Temple and Lehmann bounds for a hollow Gaussian well in the s wave

In the continuum in three dimensions, H = −∇² + V(r) (ħ = 1, mass ½), with V(r) = −20r²e^(−r²). Bound the lowest level E with ℓ = 0, using N-term polynomials in r times r e^(−1.25r) or in r² times r e^(−0.5r²) as reduced radial functions. Errors are relative to the binding energy.

Bounds are rounded outwards (lower ones down, upper ones up). Errors and the gap come from the printed numbers.

Temple's bound, E ≥ ⟨H⟩ − σ²/(ρ − ⟨H⟩) with σ² = ⟨H²⟩ − ⟨H⟩², follows from (H − E)(H − ρ) ≥ 0. It needs a ρ above ⟨H⟩ and no higher than the rest of this sector's spectrum. Bargmann's limit on the number of levels, ∫ r max(−V, 0) dr ≈ 10.00, doesn't exclude a second one, but a validated node count does, so ρ = 0. For reference, node counting gives −3.980132 < E < −3.980131. The tables give the N-term Ritz upper bound, that state's variance and Temple bound, and Lehmann's lower bound. Brackets give errors from the middle of the node count's interval.

For u = r e^(−1.25r), Hu/u = 2.5/r − 1.5625 − 20r²e^(−r²). ⟨1/r⟩ = 5/4 = 1.25 and ⟨r²e^(−r²)⟩ ≈ 0.2285984, so ⟨H⟩ ≈ −3.00947. The square is 6.25/r² − 7.8125/r + 2.44140625 − 100r e^(−r²) + 62.5r²e^(−r²) + 400r⁴e^(−2r²), so ⟨H²⟩ ≈ 19.5313 − 9.7656 + 2.4414 − 26.0770 + 14.2874 + 26.6387 ≈ 27.056 and σ² ≈ 17.999. Temple subtracts 17.999/3.0095 ≈ 5.981.
With u normalized and ru added, the matrices of 1, H and H² are S ≈ [[1, 1.2], [1.2, 1.92]], H ≈ [[−3.00947, −4.09085], [−4.09085, −4.53511]] and G ≈ [[27.0561, 12.9721], [12.9721, 22.8712]]. From the unrounded entries, Ritz's equation is λ² + 1.03177λ − 6.43080 ≈ 0. Lehmann's bound, the best Temple bound in the span, is the root below ρ of det(G − ρH − λ(H − ρS)), here λ² − 27.6659λ − 145.955 ≈ 0.
N | Ritz | its σ² | its Temple bound | Lehmann
1 | −3.00 (25%) | 18.0 | −9.00 (126%) | −9.00 (126%)
2 | −3.10 (22%) | 10.57 | −6.51 (64%) | −4.54 (14%)
3 | −3.66 (8.0%) | 4.01 | −4.76 (20%) | −4.54 (14%)
4 | −3.82 (4.0%) | 9.49 | −6.31 (59%) | −4.50 (13%)
6 | −3.87 (2.8%) | 3.67 | −4.82 (21%) | −4.16 (4.5%)
8 | −3.957 (0.58%) | 1.98 | −4.46 (12%) | −4.13 (3.8%)
At N = 8 (1 s), the Ritz state's innermost 1% of probability carries 78% of σ², and its outermost 1% carries 3%.

For u = r e^(−0.5r²), Hu/u = 3 − r² − 20r²e^(−r²). ⟨r²⟩ = 3/2 = 1.5 and ⟨r²e^(−r²)⟩ = 3√2/16 ≈ 0.265165, so ⟨H⟩ ≈ −3.80330. The square is 9 − 6r² + r⁴ − 120r²e^(−r²) + 40r⁴e^(−r²) + 400r⁴e^(−2r²), so ⟨H²⟩ ≈ 9.0000 − 9.0000 + 3.7500 − 31.8198 + 13.2583 + 32.0750 ≈ 17.2635 and σ² ≈ 2.7984. Temple subtracts 2.7984/3.8033 ≈ 0.7358.
Adding r²u gives S ≈ [[1, 1.5], [1.5, 3.75]], H ≈ [[−3.8033, −5.87913], [−5.87913, −7.47597]] and G ≈ [[17.2635, 24.2763], [24.2763, 39.5341]]. From the unrounded entries, Ritz's equation is λ² + 2.73398λ − 4.08717 ≈ 0. Lehmann's is λ² + 0.982945λ − 15.1946 ≈ 0.
N | Ritz | its σ² | its Temple bound | Lehmann
1 | −3.80 (4.5%) | 2.80 | −4.54 (14%) | −4.54 (14%)
2 | −3.807 (4.3%) | 2.68 | −4.52 (14%) | −4.43 (11%)
3 | −3.85 (3.3%) | 2.06 | −4.39 (10%) | −4.35 (9.3%)
4 | −3.926 (1.4%) | 1.01 | −4.19 (5.3%) | −4.11 (3.3%)
6 | −3.9746 (0.14%) | 0.132 | −4.008 (0.70%) | −4.000 (0.50%)
8 | −3.97977 (0.0091%) | 0.0151 | −3.9836 (0.087%) | −3.9834 (0.082%)
At N = 8 (40 ms), the Ritz state's innermost 1% of probability carries 16% of σ², and its outermost 1% carries 20%.

With ρ = 0, the tables give at best −3.9834 ≤ E ≤ −3.97977, a gap of 0.091%.